Effective mass along ∇z from the ground state's density, in a monoclinic lattice with space group P2₁/c

In the infinite continuum, H = −∇² + (∇²√ρ)/√ρ has ground state √ρ, where

ρ = 1 − 0.35 C₁ + 0.2 C₂ + 0.5 C₃
C₁ = cos x
C₂ = sin x sin y
C₃ = cos(x − z) cos y

The coordinates are the phases of the reciprocal basis vectors, in which ∇² = ∂x² + 0.5∂x∂z + 0.75∂y² + 2∂z². For small k along ∇z the lowest band is φ|k|². Bound φ = m/m*, which is also a mean-field condensate's superfluid fraction at this density.

Bounds are rounded outwards (lower ones down, upper ones up). Percentages come from the printed numbers.

For periodic u, the state √ρ exp(iκ(z + u)) has energy κ²J, where J = ⟨ρ|∇(z + u)|²⟩ is a mean over the cell. The best u is exact to order κ², so φ = min J/2. Subdividing the cell proves 0.14 ≤ ρ ≤ 1.86, so φ ≥ 0.14. By Cauchy–Schwarz, any conserved current also gives a lower bound. A uniform one gives φ ≥ 1/⟨1/ρ⟩ ≥ 0.82. At fixed z, ρ averages to 1, so no u(z) improves on φ ≤ 1.

Any u has a residual r = ∇·ρ∇(z + u), and correcting it would lower J by exactly ⟨r (−∇·ρ∇)⁻¹ r⟩. Replacing ρ there by its extremes puts the minimum between J − R/0.14 and J − R/1.86, where R = ⟨r (−∇²)⁻¹ r⟩. These 13 waves are needed, with −∇²f = tf:

wave | t | mean square
f₁ = sin x | 1 | 1/2
f₂ = cos x sin y | 1.75 | 1/4
f₃ = sin(x − z) cos y | 3.25 | 1/4
f₄ = sin y | 0.75 | 1/2
f₅ = cos y sin z | 2.75 | 1/4
f₆ = sin 2x | 4 | 1/2
f₇ = cos 2x sin y | 4.75 | 1/4
f₈ = sin 2y cos z | 5 | 1/4
f₉ = sin(2x − z) cos y | 5.75 | 1/4
f₁₀ = sin 2x cos 2y | 7 | 1/4
f₁₁ = cos(2x − z) sin 2y | 8 | 1/4
f₁₂ = sin(2x − 2z) | 10 | 1/2
f₁₃ = sin(2x − 2z) cos 2y | 13 | 1/4

∇z·∇C₁ = −0.25 f₁, ∇z·∇C₂ = 0.25 f₂ and ∇z·∇C₃ = 1.75 f₃. So u = 0 has r = 0.0875 f₁ + 0.05 f₂ + 0.875 f₃ and R = 0.0875²×(1/2)/1 + 0.05²×(1/4)/1.75 + 0.875²×(1/4)/3.25 ≈ 0.06308, giving 0.774 ≤ φ ≤ 0.984, which gains nothing from below. Next vary u in f₁, f₂ and f₃.

−∇·(C₁∇f₁) = f₆
−∇·(C₂∇f₁) = −f₇
−∇·(C₃∇f₁) = (1/8) f₅ + (7/8) f₉
−∇·(C₁∇f₂) = (3/8) f₄ + (11/8) f₇
−∇·(C₂∇f₂) = (1/2) f₆ − (7/8) f₁₀
−∇·(C₃∇f₂) = (7/16) f₈ + (13/16) f₁₁
−∇·(C₁∇f₃) = −(5/4) f₅ + 2 f₉
−∇·(C₂∇f₃) = (13/16) f₈ − (19/16) f₁₁
−∇·(C₃∇f₃) = (5/4) f₁₂ + (13/8) f₁₃

With coefficients c₁, c₂ and c₃, J = 2 − 0.0875 c₁ − 0.025 c₂ − 0.4375 c₃ + 0.5 c₁² + 0.4375 c₂² + 0.8125 c₃². Near its minimum, u = 0.09 f₁ + 0.03 f₂ + 0.27 f₃ has J ≈ 1.9369 and
r = −0.0025 f₁ − 0.0025 f₂ − 0.0025 f₃ + 0.0039375 f₄ − 0.12375 f₅ + 0.0285 f₆ + 0.0324375 f₇ − 0.0504375 f₈ + 0.149625 f₉ + 0.00525 f₁₀ + 0.0519375 f₁₁ − 0.16875 f₁₂ − 0.219375 f₁₃.
Then R ≈ 0.00510 (its largest parts being 28% from f₁₂, 27% from f₅ and 19% from f₉), so 0.950 ≤ φ ≤ 0.968. The best u has the symmetry of ∇z·∇ρ, and all such waves up to a cutoff give:

symmetrized waves in u | J/2 ≤ | φ ≥ | φ ≤ | width/(1 − φ) | time
5 with t ≤ 3.25 | 0.968 | 0.953 | 0.967 | 40% | 0.9 ms
11 with t ≤ 5.5 | 0.968 | 0.954 | 0.967 | 37% | 0.7 ms
25 with t ≤ 9.25 | 0.9670 | 0.9571 | 0.9663 | 26% | 0.7 ms
57 with t ≤ 16 | 0.9654 | 0.9641 | 0.9653 | 3.4% | 1 ms
130 with t ≤ 28 | 0.96516 | 0.96480 | 0.96514 | 0.97% | 6 ms
286 with t ≤ 47.5 | 0.965088 | 0.965049 | 0.965086 | 0.11% | 9 ms
505 with t ≤ 69.5 | 0.9650807 | 0.9650716 | 0.9650800 | 0.024% | 30 ms

So 1.0361835 ≤ m*/m ≤ 1.0361926. Second order in ρ − 1 gives 1 − 0.06308/2, which is provably too high, by about 9.7% of 1 − φ. Along ∇x, φ lies in [0.9150, 0.9151], so that direction is heavier. Along ∇y, φ lies in [0.9795, 0.9796], so that direction is lighter.

Changing the modulation gives:

ρ | second order | certified φ
1 − 0.175 C₁ + 0.1 C₂ + 0.25 C₃ | 0.9921 | [0.9919, 0.9920]
1 + 0.2 C₂ + 0.5 C₃ | 0.9704 | [0.9689, 0.9690]
1 − 0.35 C₁ + 0.5 C₃ | 0.9686 | [0.9654, 0.9655]
1 − 0.35 C₁ + 0.2 C₂ | 0.9979 | [0.9978, 0.9979]